11 repelling beads joined by 10 springs into a tree

Classical beads a to k move in three dimensions. Each of the springs ab, bc, bk, cd, cf, ch, ci, cj, de, fg has the energy r²/2, and each of the 55 pairs of beads adds −ln r, r being their distance. Springs can cross. Enclose the lowest energy E₀.

Bounds are rounded outwards (lower ones down, upper ones up), the best c down, and energies in other dimensions up. Unless stated otherwise, gaps come from the printed bounds.

For any w > 0, −ln r ≥ m(w) − wr²/2 with m = (1 + ln w)/2, and equality at w = 1/r². Giving each pair a weight w leaves Σ m(w) plus a quadratic form in the positions, with the matrix Ω = L − L(w), where L is the springs' graph Laplacian and L(w) that of the weights. So Ω ⪰ 0 proves E₀ ≥ Σ m(w).

Equal weights. The degrees are 1, 3, 6, 2, 1, 2, 1, 1, 1, 1, 1, and det(λ − L) = λ(λ − 1)³(λ² − 3λ + 1)(λ⁵ − 14λ⁴ + 63λ³ − 109λ² + 64λ − 11). Its lowest nonzero root, 0.3014, must cover the eigenvalue 11w of L(w), so w = 0.0274 and E₀ ≥ −71.43.

Paths. There are 10, 20, 20, 5 pairs at graph distances D = 1, 2, 3, 4. Try w = c/D². By Cauchy–Schwarz a pair's r² is at most D times the sum of r² along a shortest path, so it loads each spring there by c/D, shared equally among such paths. The loads, divided by c, are
bc: 1 + 7/2 + 12/3 + 4/4 = 9.5
cd cf: 1 + 6/2 + 8/3 + 3/4 = 7.4167
ch ci cj: 1 + 5/2 + 4/3 = 4.8333
ab bk: 1 + 2/2 + 5/3 + 2/4 = 4.1667
de fg: 1 + 1/2 + 5/3 + 3/4 = 3.9167
Loads up to 1 keep Ω ⪰ 0, so c ≈ 0.1053. The unrounded c gives m ≈ −0.6256, −1.3188, −1.7243, −2.0119 and E₀ ≥ −77.18. Testing Ω directly allows c = 0.1801, for −62.41.

Free weights. E is convex in the Gram matrix of the beads, so its minimum in 10 dimensions is easy to find, and its unrounded distances give the best w, here rounded down.
pairs | D | r | w | m | r in 3D
ab bk | 1 | 1.854 | 0.29 | −0.1189 | 1.86
bc | 1 | 3.677 | 0.0739 | −0.8025 | 3.72
cd cf | 1 | 2.998 | 0.111 | −0.5991 | 3.00–3.06
ch ci cj | 1 | 1.809 | 0.305 | −0.0937 | 1.69–1.78
de fg | 1 | 1.846 | 0.293 | −0.1138 | 1.85–1.86
ac ck | 2 | 5.343 | 0.035 | −1.1762 | 5.40
ak | 2 | 1.955 | 0.261 | −0.1716 | 1.94
bd bf | 2 | 5.869 | 0.029 | −1.2702 | 5.79–6.40
bh bi bj | 2 | 4.257 | 0.0551 | −0.9493 | 3.75–4.36
ce cg | 2 | 4.843 | 0.0426 | −1.0780 | 4.84–4.92
df | 2 | 4.802 | 0.0433 | −1.0698 | 4.62
dh di dj fh fi fj | 2 | 3.549 | 0.0793 | −0.7673 | 2.92–4.60
hi hj ij | 2 | 2.937 | 0.115 | −0.5814 | 2.37–3.45
ad af dk fk | 3 | 7.390 | 0.0183 | −1.5004 | 7.28–8.06
ah ai aj hk ik jk | 3 | 5.806 | 0.0296 | −1.2600 | 5.24–6.20
be bg | 3 | 7.510 | 0.0177 | −1.5171 | 7.39–8.15
dg ef | 3 | 6.374 | 0.0246 | −1.3525 | 6.13–6.17
eh ei ej gh gi gj | 3 | 5.219 | 0.0367 | −1.1525 | 4.58–6.43
ae ag ek gk | 4 | 8.931 | 0.0125 | −1.6910 | 8.76–9.78
eg | 4 | 7.751 | 0.0166 | −1.5492 | 7.45
Ω has the diagonal 0.264, 2.087, 4.634, 1.225, 0.47, 1.225, 0.47, 0.119, 0.119, 0.119, 0.264, and exact elimination finds only the positive pivots 0.264, 0.175, 0.676, 0.789, 0.003, 0.141, 0.0006, 0.003, 0.002, 0.0007. So E₀ ≥ −54.77. Weights of 14 digits (0.01 s) give −54.71, and with the best of 150 descents in 3D,
−54.71 ≤ E₀ ≤ −54.31.

Relative to the spring energy, which the virial theorem fixes at 27.5, the gap is 62% with equal weights, 83% with paths, 29% with the best c and 1.5% with free weights. The relaxed optimum spans 6 dimensions (numerically), with Σx² = 86.8, 41.6, 4.31, 4.31, 3.65, 1.91 along its principal axes. The trial has Σx² = 96.6, 40.3, 8.32. Of the gap, from unrounded values, 0.2% is the quadratic form Ω, and the tangents lose 99.8%, led by the rows of dh (36.4%), eh (20.5%) and hi (17.4%). The best energies found in 1D (−45.36) and in 2D (−53.55) obey the same bound.